A particle in a convex heptagon

The vertices are A(0, 0), B(2, 0), C(6, 1), D(9, 6), E(3, 5), F(1, 4) and G(0, 3). Bound the lowest eigenvalue λ of the continuum −∇² with hard walls.

Bounds are rounded outwards (lower ones down, upper ones up), and mean energies are rounded up. Gaps and errors come from the printed bounds.

Each side has a linear function d that vanishes on it, and a point's distance from it is d/|∇d|.

side | function | length | value at (4, 3) | length/distance
AB | d₁ = y | 2 | 3 | 2/3
BC | d₂ = 4y + 2 − x | √17 | 10 | 17/10
CD | d₃ = 3y + 27 − 5x | √34 | 16 | 17/8
DE | d₄ = x + 27 − 6y | √37 | 13 | 37/13
EF | d₅ = x + 7 − 2y | √5 | 5 | 1
FG | d₆ = x + 3 − y | √2 | 4 | 1/2
GA | d₇ = x | 3 | 4 | 3/4

The area is S = 33, the perimeter P = 24.687, and the last column adds up to Q = 9.5878. As 2d₂ + d₄ + d₅ = 38, the inradius is R ≤ 38/(2√17 + √37 + √5) ≤ 2.294. With j = 2.4048255… the first zero of J₀, the classical inequalities for convex regions give:

name | inequality | bound
Hersch | λ ≥ (π/2R)² | 0.4688
Makai | λ ≥ (πP/4S)² | 0.3452
Faber–Krahn | λ ≥ πj²/S | 0.5505
Pólya–Szegő | λ ≤ j²Q/2S | 0.8402
Pólya | λ ≤ (πP/2S)² | 1.381

Next, |∇ψ|² = (∂yψ)² + (∂xψ)². The longest chords in these directions are (19/4)×(0, 1) (between E and (3, 1/4)) and (36/5)×(1, 0) (between G and (36/5, 3)). On a chord t×v, the squared derivative along v costs at least π²/t², so λ ≥ π²(16/361 + 25/1296) ≥ 0.6278.

Barta's bound is the infimum of −∇²φ/φ for a positive φ. With φ = d₁^0.6 d₂^0.4 d₃^0.7 d₄^0.8 d₅^0.2 d₆^0.3 d₇^0.7 that ratio is

0.24/d₁² + 4.08/d₂² + 7.14/d₃² + 5.92/d₄² + 0.8/d₅² + 0.42/d₆² + 0.21/d₇² − 1.92/(d₁d₂) − 2.52/(d₁d₃) + 5.76/(d₁d₄) + 0.48/(d₁d₅) + 0.36/(d₁d₆) − 9.52/(d₂d₃) + 16/(d₂d₄) + 1.44/(d₂d₅) + 1.2/(d₂d₆) + 0.56/(d₂d₇) + 25.76/(d₃d₄) + 3.08/(d₃d₅) + 3.36/(d₃d₆) + 4.9/(d₃d₇) − 4.16/(d₄d₅) − 3.36/(d₄d₆) − 1.12/(d₄d₇) − 0.36/(d₅d₆) − 0.28/(d₅d₇) − 0.42/(d₆d₇).

Exact Bernstein coefficients on 32 triangles show it to be at least 0.5. At (3.3, 2.7), where d = (2.7, 9.5, 18.6, 14.1, 4.9, 3.6, 3.3), it is 0.5011. This bound is below Faber–Krahn's.

Crouzeix–Raviart elements prove λ₂ ≥ 1.26, so Temple's bound is mean − variance/(1.26 − mean). The trial states are d₁d₂d₃d₄d₅d₆d₇ times a polynomial. The mean energy and variance below belong to the polynomial that is best for Temple, and Rayleigh's upper bound has its own.

degree | terms | mean | variance | Temple | Rayleigh | gap/Rayleigh | time
0 | 1 | 1.053 | 1.16 | no bound | 1.053 | – | 10 ms
1 | 3 | 0.8345 | 0.571 | no bound | 0.8226 | – | 10 ms
2 | 6 | 0.8134 | 0.443 | no bound | 0.7611 | – | 10 ms
4 | 15 | 0.8253 | 0.29367 | 0.1497 | 0.7201 | 79% | 30 ms
6 | 28 | 0.836861 | 0.225178 | 0.3047 | 0.7076 | 57% | 40 ms
8 | 45 | 0.8428 | 0.19243 | 0.3815 | 0.7030 | 46% | 90 ms

Lehmann–Goerisch with 931 quintic finite-element functions gives 0.6995179 ≤ λ ≤ 0.6995192. Measured from the latter, Temple's error at degree 8 is about 91 times Rayleigh's. At B, with 166.0°, ψ grows as r^1.08, but these polynomials as r².